A donor in a parabolic well and a parallel magnetic field

The confinement has ω_x = 0.5, and B = 2 lies along z. In effective atomic units and without spin, H = ½(p + A)² + 0.125x² − 1/r, with A = (0, 2x, 0). Enclose E, the lowest level with even parity under (x, y) → (−x, −y) and odd parity under z → −z, in the 3D continuum.

Bounds, including intermediate ones, are rounded outwards (lower ones down, upper ones up). Gaps and percentages come from the printed numbers.

Expanded, H = H₀ − 1/r with H₀ = ½p² + 2.125x² + 2x p_y. Its normal modes have Ω⁴ − 4.25Ω² = 0, or Ω = 0 and 2.062, and motion along z is free. So its spectrum in the sector starts at E₀ ≈ 1.031.

By the diamagnetic inequality in the half-space z > 0, 0.175(p + A)² − 1/r ≥ −0.125/0.35. The rest of H is at least 0.6805, so E ≥ 0.3233. Giving 0.027p² to the attraction puts its level n = 2 at −0.125/0.054. Then H₀ − 0.027p² has Ω⁴ − 4.0205Ω² = 0, or Ω = 0 and 2.005, so it's at least 1.0025. Together, E ≥ −1.3124. From above, the trial function r e^(−λr) with nℓ, m = 2p, 0 has ⟨H⟩ = 0.5λ² − 0.5λ + 3.1875/λ², and λ = 1.7 gives E ≤ 1.6980.

To prove E ≥ ε, show that H − ε has no negative eigenvalue. For a share t of the kinetic energy, write H − ε = [t(p² + λ²)/2 − 1/r] + W. The bracket is diagonal in the Sturmians, which are Coulomb functions with the common exponent λ and ⟨1/r⟩ = 1. Its entries are tλn − 1, with n = radial nodes + ℓ + 1, so only the first few are negative. If W ≥ 0, then W ≥ WP(PWP)⁻¹PW for any projector P (Aronszajn), and with P on a few Sturmians that leaves a finite matrix. For one function φ, with w = ⟨s, Wφ⟩ on each Sturmian s, the determinant changes sign, so that one negative eigenvalue is lifted, if ⟨φ, Wφ⟩ + Σw²/(tλn − 1) < 0. Sturmians left out of a table have w = 0.

Take t = 0.052, λ = 7 and ε = −0.3. Then H₀ − 0.026p² has Ω⁴ − 4.029Ω² = 0, or Ω = 0 and 2.0072, so it's at least 1.0036. That is at least ε + tλ²/2 = 0.974, so W ≥ 0. For the single Sturmian φ with nℓ, m = 2p, 0,
  Wφ = [13.272/r − 24.2 + 2.125x² + 2x p_y]φ.
The table has each operator's element between s and φ at λ = 1. By scaling, w is their sum with the weights −24.2/7 ≈ −3.4571, 2.125/7³ ≈ 0.0061953 and 2/7 ≈ 0.28571, plus 13.272 for s = φ.
s (nℓ, m) | overlap | x² | x p_y | w | tλn − 1 | w²/(tλn − 1)
2p, 0 | 2 | 3 | 0 | 6.376 | −0.272 | −149.5
3p, 0 | −1 | −9/2 | 0 | 3.429 | 0.092 | 127.8
4p, 0 | 0 | 9√10/10 | 0 | 0.01763 | 0.456 | 6.8e-4
4f, 2 | 0 | 2√3 | √3/2 | 0.2689 | 0.456 | 0.1586
4f, 0 | 0 | −6√10/5 | 0 | −0.02351 | 0.456 | 0.0012
4f, −2 | 0 | 2√3 | −√3/2 | −0.2260 | 0.456 | 0.1120
5p, 0 | 0 | −3√5/10 | 0 | −0.004156 | 0.82 | 2.1e-5
5f, 2 | 0 | −√6/2 | 0 | −0.007588 | 0.82 | 7.0e-5
5f, 0 | 0 | 3√5/5 | 0 | 0.008312 | 0.82 | 8.4e-5
5f, −2 | 0 | −√6/2 | 0 | −0.007588 | 0.82 | 7.0e-5
The last column and ⟨φ, Wφ⟩ = 6.376 add up to −15 < 0. That lifts the bracket's only negative entry, so E ≥ −0.3.

Now P takes all Sturmians with n ≤ N. The upper bound is Rayleigh–Ritz's in the same shells, with its own λ, and both are checked in interval arithmetic.
N | functions | λ | t | lower | upper | gap/binding | seconds, given λ
2 | 1 | 7 | 0.052 | −0.3 | 1.70 | 7.2 | 0.01
3 | 2 | 5.5 | 0.053 | 0.20 | 1.58 | 5.0 | 0.02
4 | 6 | 5 | 0.05 | 0.37 | 1.08 | 2.6 | 0.02
6 | 19 | 4 | 0.053 | 0.56 | 0.89 | 1.2 | 0.02
8 | 44 | 4 | 0.046 | 0.62 | 0.813 | 0.70 | 0.02
11 | 110 | 4 | 0.04 | 0.680 | 0.778 | 0.35 | 0.05
15 | 280 | 4 | 0.036 | 0.723 | 0.757 | 0.12 | 0.3
18 | 489 | 4 | 0.034 | 0.740 | 0.753 | 0.047 | 1
With E₀ ≈ 1.0308, the binding energy obeys 0.277 ≤ E₀ − E ≤ 0.291, and relative gaps use its lower end. The earlier lower bounds fall short of the best upper one by 155% (diamagnetic inequality), 746% (shared kinetic energy) and 380% (one-function projection).

Keeping only the lowest angular momenta, at N = 15 and the same λ, with t searched afresh:
max ℓ | its weight in ψ at N = 18 (uncertified) | lower | upper
1 | 0.6166 | none found | 1.544
3 | 0.2542 | 0.49 | 1.03
5 | 0.0861 | 0.60 | 0.87
7 | 0.0288 | 0.652 | 0.804
9 | 0.0097 | 0.689 | 0.777

The best Ritz function's moments (uncertified), with the first trial's in brackets, are ⟨1/r⟩ ≈ 0.487 (0.850), ⟨x²⟩ ≈ 0.340 (0.519), ⟨y²⟩ ≈ 0.685 (0.519), ⟨z²⟩ ≈ 6.69 (1.56) and ⟨L_z⟩ ≈ 0.223 (0).

Other levels, bounded the same way:
sector | level | lower | upper | level − E ≥ | ≤
even m, even in z | 1 | 0.01722 | 0.01779 | −0.73578 | −0.72221
odd m, even in z | 1 | 0.4873 | 0.4926 | −0.2657 | −0.2474